Sharing out the kinetic energy in H₁₂¹¹⁺ as a twisted hexagonal prism

Nuclei 1–6 (charge 1) are at height z = 0.4, 0.8 from the z axis, at azimuths 7.5°, 67.5°, …, 307.5°; nuclei 7–12 (charge 1) are at height z = −0.4, 0.8 from the z axis, at azimuths −7.5°, 52.5°, …, 292.5°. They are held fixed. An electron in ℝ³, at distances r₁, …, r₁₂ from them, has H = −½Δ − 1/r₁ − … − 1/r₁₂ in atomic units. How well do fragments of fewer than 12 nuclei bound its ground energy E from below?

Bounds are rounded outwards (lower ones down, upper ones up), and distances before "or more" down. Gaps, and the percentages of them closed, come from the printed bounds.

The point group D₆ makes all 12 sites equivalent. The distances are
site | to 1–12
1 | 0.8 (×2), 0.827, 1.01, 1.26, 1.39 (×2), 1.50, 1.6, 1.68, 1.78

If H is an average of Hamiltonians with charges on fewer sites, E is at least the average of their ground energies, since H's ground state is a trial state for each of these fragments. If each fragment's weight is shared among its images under D₆, it's enough to match the total charge 12 on {1–12}. Single atoms do best with charge 12 each, which gives E ≥ −72. For more sites, a search with linear programs picks weights, and charges in steps of 0.5. Beyond pairs it skips some sets of sites, favouring the most spread out. Pairs are certified in spheroidal coordinates, larger fragments by Birman–Schwinger.

With nearest-neighbour pairs:
−½Δ − 6/r₁ − 6/r₂ (sites 0.8 apart) ≥ −26.51, weight 1
Its images average to H, so E ≥ −26.51.

With all pairs:
−½Δ − 6/r₁ − 6/r₁₀ (sites 1.78 apart) ≥ −21.40, weight 1
Its images average to H, so E ≥ −21.40.

With triples:
−½Δ − 4/r₁ − 4/r₃ − 4/r₁₁ (sites 1.39, 1.68, 1.50 apart) ≥ −13.93, weight 1
Its images average to H, so E ≥ −13.93.

With quadruples:
−½Δ − 3/r₁ − 3/r₄ − 3/r₉ − 3/r₁₂ (sites 1.6, 1.50, 1.26, 1.26, 1.50, 1.6 apart) ≥ −11.91, weight 1
Its images average to H, so E ≥ −11.91.

With quintuples:
−½Δ − 2/r₁ − 2.5/r₃ − 2.5/r₅ − 2.5/r₇ − 2.5/r₁₀ (sites 0.826 or more apart) ≥ −11.71, weight 1
Its images average to H, so E ≥ −11.71.

With sextuples:
−½Δ − 2/r₁ − 2/r₃ − 2/r₅ − 2/r₈ − 2/r₁₀ − 2/r₁₂ (sites 1.00 or more apart) ≥ −11.28, weight 1
Its images average to H, so E ≥ −11.28.

All 12 nuclei together, with 15 Sturmian shells each, give −11.0768 ≤ E ≤ −11.0742 in 7.8 s. Gaps are measured from −11.0742.
fragments | site sets tried | lower | gap/(−E) | previous gap closed | added time
atoms | 1 | −72 | 550% | – | –
nearest-neighbour pairs | 1 | −26.51 | 139% | 75% | 0.2 s
all pairs | 9 | −21.40 | 93% | 33% | 1.3 s
triples | 4 | −13.93 | 26% | 72% | 11 s
quadruples | 4 | −11.91 | 7.5% | 71% | 17 s
quintuples | 4 | −11.71 | 5.7% | 24% | 22 s
sextuples | 4 | −11.28 | 1.9% | 68% | 10 s

By weight, the chosen pairs are 1.78 apart, against 1.28 over all 66 pairs. Searching again without one pair and its equivalents takes −21.40 to −21.59 for {1,10}. The pair bound lets each fragment choose its own state, with these uncertified moments:
state | ⟨−½Δ⟩ | ⟨1/r⟩ at 1–12
{1,10}, charges 6, 6 | 17.9 | 3.28
all 12 | 1.8 | 1.07
On average they pay 17.9 of kinetic energy for 39.3 of attraction, where the real state pays 1.8 for 12.9.

The nuclei repel by at least 56.32, so the −26.51 from nearest-neighbour pairs, unlike the atoms' bound, puts this geometry above −0.5, the energy of hydrogen and 11 distant bare nuclei.